Exactly solvable pieces for the spin-1 Heisenberg model on a modulated checkerboard lattice, J = (2/3, 1/2, 1, 1)

Spins 1 sit on an infinite checkerboard lattice with a periodic pattern of couplings. Its 2D cell has two sites (A1, A2), and A1(0,1) is A1 shifted by (0,1) cells. Each cell's six bonds form four symmetry classes:
class 1, J₁ = 2/3: A1–A2 (making dimers)
class 2, J₂ = 1/2: A1–A1(0,1), A2–A2(1,0) (making chains)
class 3, J₃ = 1: A1–A2(−1,0), A1–A2(0,−1) (making chains)
class 4, J₄ = 1: A1–A2(−1,−1) (making dimers)
H = Σ J Sᵢ·Sⱼ counts each bond once, with ħ = 1. Bound the ground-state energy per site, e.

Decimal bounds are rounded outwards (lower ones down, upper ones up). Gaps and percentages come from the printed numbers.

Let cₖ be the mean of ⟨S·S⟩ over class k. The classes have 1/2, 1, 1 and 1/2 bonds per site, so e = (1/3)c₁ + (1/2)c₂ + c₃ + (1/2)c₄. An operator inequality on a small piece, averaged over its symmetry copies, constrains c₁, c₂, c₃ and c₄ in any state. Minimizing e under such constraints gives a lower bound. A piece's sites are numbered as listed, and a sum of spins shares its letter with its quantum number.

Single bonds allow −2 ≤ c₁, c₂, c₃, c₄ ≤ 1, so e ≥ −14/3, with the optimum c = (−2, −2, −2, −2).

Stars.
(a) On the four-arm star {A1, A2, A2(−1,0), A2(0,−1), A2(−1,−1)}, K = S₂+S₃+S₄+S₅ and T = S₁+K give S₁·K = (1/2)T(T+1) − (1/2)K(K+1) − 1, with minimum −5 at (K, T) = (4, 3) (next −4 at (3, 2), then −3 at (2, 1)). Its bonds 1–2 (class 1), 1–3, 1–4 (class 3) and 1–5 (class 4) give c₁ + 2c₃ + c₄ ≥ −5, which the last optimum's −8 violates.
(b) On the five-arm star {A1, A1(0,1), A1(0,−1), A2(−1,0), A2(0,−1), A2(−1,−1)}, K = S₂+…+S₆ and T = S₁+K give S₁·K = (1/2)T(T+1) − (1/2)K(K+1) − 1, with minimum −6 at (K, T) = (5, 4) (next −5 at (4, 3), then −4 at (3, 2)). Its bonds 1–2, 1–3 (class 2), 1–4, 1–5 (class 3) and 1–6 (class 4) give 2c₂ + 2c₃ + c₄ ≥ −6, which the last optimum's −10 violates.
(c) On the six-arm star {A1, A2, A1(0,1), A1(0,−1), A2(−1,0), A2(0,−1), A2(−1,−1)}, K = S₂+…+S₇ and T = S₁+K give S₁·K = (1/2)T(T+1) − (1/2)K(K+1) − 1, with minimum −7 at (K, T) = (6, 5) (next −6 at (5, 4), then −5 at (4, 3)). Its bonds 1–2 (class 1), 1–3, 1–4 (class 2), 1–5, 1–6 (class 3) and 1–7 (class 4) give c₁ + 2c₂ + 2c₃ + c₄ ≥ −7, which the last optimum's −12 violates.
By (a), (b) and (c), e = (1/4)(c₁ + 2c₃ + c₄) + (1/6)(2c₂ + 2c₃ + c₄) + (1/12)(c₁ + 2c₂ + 2c₃ + c₄) ≥ −5/4 − 1 − 7/12 = −17/6, now at c = (−1, −1, −3/2, −1).

Simplices.
(d) On the tetrahedron {A1, A2, A1(0,1), A2(−1,0)}, T = S₁+S₂+S₃+S₄ gives S₁·S₂ + S₁·S₃ + S₁·S₄ + S₂·S₃ + S₂·S₄ + S₃·S₄ = (1/2)T(T+1) − 4, with minimum −4 at T = 0 (next −3 at 1, then −1 at 2). Its bonds 1–2 (class 1), 1–3, 2–4 (class 2), 1–4, 2–3 (class 3) and 3–4 (class 4) give c₁ + 2c₂ + 2c₃ + c₄ ≥ −4, which the last optimum's −7 violates.
The new optimum also rests on a piece of an earlier kind.
(e) On the three-arm star {A1, A2(−1,0), A2(0,−1), A2(−1,−1)}, K = S₂+S₃+S₄ and T = S₁+K give S₁·K = (1/2)T(T+1) − (1/2)K(K+1) − 1, with minimum −4 at (K, T) = (3, 2) (next −3 at (2, 1), then −2 at (1, 0)). Its bonds 1–2, 1–3 (class 3) and 1–4 (class 4) give 2c₃ + c₄ ≥ −4, which the last optimum's −4 just meets.
By (e), (a) and (d), e = (1/6)(2c₃ + c₄) + (1/12)(c₁ + 2c₃ + c₄) + (1/4)(c₁ + 2c₂ + 2c₃ + c₄) ≥ −2/3 − 5/12 − 1 = −25/12, now at c = (−1, 1/2, −1, −2).

Complete multipartite pieces gain nothing, as c = (−1, 1/2, −1, −2) still satisfies all 3 inequalities kept for these pieces, which aren't listed here.

Pieces with weighted inner bonds.
(f) On the tailed triangle {A1, A2(−1,0), A2(0,−1), A2(−1,−1)}, K = S₃+S₄, L = S₂+K and T = S₁+L give 2S₁·L + S₃·S₄ = T(T+1) − L(L+1) + (1/2)K(K+1) − 4, with minimum −7 at (K, L, T) = (1, 2, 1) and (2, 3, 2) (next −6 at (0, 1, 0)). Its bonds 3–4 (class 2), 1–2, 1–3 (class 3) and 1–4 (class 4), counted with their weights, give c₂ + 4c₃ + 2c₄ ≥ −7, which the last optimum's −15/2 violates.
(g) On the bow tie {A1, A2, A2(−1,0), A2(0,−1), A2(−1,−1)}, K = S₂+S₃, L = S₄+S₅, M = K+L and T = S₁+M give 2S₁·M + S₄·S₅ + S₂·S₃ = T(T+1) − M(M+1) + (1/2)L(L+1) + (1/2)K(K+1) − 6, with minimum −8 at (K, L, M, T) = (1, 1, 2, 1), (1, 2, 3, 2) and (2, 2, 4, 3) (next −7 at (0, 1, 1, 0) and (0, 2, 2, 1)), up to swapping like groups of sites. Its bonds 1–2 (class 1), 2–3, 4–5 (class 2), 1–3, 1–4 (class 3) and 1–5 (class 4), counted with their weights, give 2c₁ + 2c₂ + 4c₃ + 2c₄ ≥ −8, which the last optimum's −9 violates.
(h) On the 7-site piece {A1, A2, A1(0,1), A2(−1,0), A1(0,−1), A2(0,−1), A2(−1,−1)}, K = S₂+S₃+S₄, L = S₅+S₆+S₇, M = K+L and T = S₁+M give 2S₁·M + S₅·S₆ + S₅·S₇ + S₆·S₇ + S₂·S₃ + S₂·S₄ + S₃·S₄ = T(T+1) − M(M+1) + (1/2)L(L+1) + (1/2)K(K+1) − 8, with minimum −10 at (K, L, M, T) = (1, 1, 2, 1), (1, 2, 3, 2) and (2, 2, 4, 3) (next −9), up to swapping like groups of sites. Its two class-1, four class-2, four class-3 and two class-4 bonds, counted with their weights, give 3c₁ + 6c₂ + 6c₃ + 3c₄ ≥ −10, which the last optimum's −12 violates.
By (f), (g) and (h), e = (1/12)(c₂ + 4c₃ + 2c₄) + (1/8)(2c₁ + 2c₂ + 4c₃ + 2c₄) + (1/36)(3c₁ + 6c₂ + 6c₃ + 3c₄) ≥ −7/12 − 1 − 5/18 = −67/36, now at c = (−5/6, 2/3, −3/2, −5/6).

Trial states give upper bounds.
Put A2 down and A1 up in every cell. Then 1 of 1, 0 of 2, 2 of 2 and 1 of 1 bonds are antiparallel, so c = (−1, 1, −1, −1) and e ≤ −4/3 < −1.3333.
On each antiparallel bond, with i up and j down, now apply exp(−2iθ SˣᵢSʸⱼ), and write s = sin θ, u = cos θ. These gates commute, and a partner of spin S shortens a site's mean spin by u^(2S). Summing 2S over a site's partners gives m = 8. With g = uᵐ⁻¹, a gated bond's ⟨S·S⟩ is multiplied by gᵢgⱼ + s(gᵢ + gⱼ), and any other's by u^(2S) for each partner that its ends don't share:
  c₁ = −u¹⁴ − 2su⁷
  c₂ = u⁸
  c₃ = −u¹⁴ − 2su⁷
  c₄ = −u¹⁴ − 2su⁷
At s = 0.15, c ≈ (−1.12977, 0.91299, −1.12977, −1.12977) and e ≤ −1.6147.

Each row keeps the pieces above it, except in the last column. Gaps run from the exact fractions above to the −1.6147 of the gated state, relative to its magnitude.
pieces added | inequalities kept for these pieces (the strongest for each left side) | e ≥ | gap | e ≥ from these and single bonds
single bonds | 8 | −4.6667 | 189% | −4.6667
stars | 28 | −2.8334 | 75% | −2.8334
simplices | 3 | −2.0834 | 29% | −2.5000
complete multipartite pieces | 3 | −2.0834 | 29% | −3.5834
pieces with weighted inner bonds | 316 | −1.8612 | 15% | −1.8612
The last column also rests on:
  2c₂ + 2c₃ ≥ −6, from equal weights on the square {A1, A2, A1(0,1), A2(−1,0)} (opposite corners first)
  c₁ + 2c₃ + c₄ ≥ −6, from equal weights on the square {A1, A1(1,0), A2, A2(0,−1)} (opposite corners first)
  c₁ + 2c₂ + c₄ ≥ −6, from equal weights on the square {A1, A2(−1,0), A2, A1(0,1)} (opposite corners first)
  for simplices, e = (1/6)(−c₂) + (1/3)c₃ + (1/6)c₄ + (1/3)(c₁ + 2c₂ + 2c₃ + c₄) ≥ −1/6 − 2/3 − 1/3 − 4/3 = −5/2
  for complete multipartite pieces, e = (1/6)c₄ + (5/24)(2c₂ + 2c₃) + (7/24)(c₁ + 2c₃ + c₄) + (1/24)(c₁ + 2c₂ + c₄) ≥ −1/3 − 5/4 − 7/4 − 1/4 = −43/12
Of the inequalities kept in all rows together, 339 aren't printed above, as no bound in the table needs them.

So −1.8612 ≤ e ≤ −1.6147. The gated state leaves slack 1.1344 in (f), 0.7878 in (g) and 1.9207 in (h). Multiplied by 1/12, 1/8 and 1/36, that is 38%, 40% and 22% of the gap of 0.2465. With e ≤ −1.6147, single bonds and the lettered inequalities force c₁ ≤ 0.646; c₂ ≥ −0.319; c₃ ≤ −0.229.

Varying J₄ alone also uses:
  2c₃ ≥ −3, from equal weights on the two-arm star {A1, A2(−1,0), A2(0,−1)}
  c₁ + 2c₂ + 2c₃ + 2c₄ ≥ −5, from weights 1 (1–2, 1–3, 1–4, 1–5, 3–4, 3–5, 4–5) on the 5-site piece {A1, A2(−1,−1), A2, A1(0,1), A2(−1,0)}
  2c₁ + 3c₂ + 5c₃ + c₄ ≥ −8, from weights 2 (1–2, 1–3, 1–4, 1–5) and 1 (3–4, 3–5, 4–5) on the 5-site piece {A1, A2(0,−1), A2, A1(0,1), A2(−1,0)}
  3c₁ + 7c₂ + 7c₃ + 4c₄ ≥ −12, from weights 2 (1–2, 1–3, 1–4, 1–5, 1–6, 1–7, 5–6, 5–7, 6–7) and 1 (2–3, 2–4, 3–4) on the 7-site piece {A1, A1(0,−1), A2(0,−1), A2(−1,−1), A2, A1(0,1), A2(−1,0)}
The bound is then a broken line:
J₄ | optimal c | e ≥
0 to 1/3 | (0, −1/2, −3/2, 1) | −7/4 + (1/2)J₄
1/3 to 1 | (−5/6, 2/3, −3/2, −5/6) | −13/9 − (5/12)J₄
1 to 46/45 | (−5/6, 2/3, −7/6, −3/2) | −10/9 − (3/4)J₄
46/45 to 7/6 | (−11/13, 9/13, −14/13, −22/13) | −79/78 − (11/13)J₄
7/6 to 2 | (−1, 1, −1, −2) | −5/6 − J₄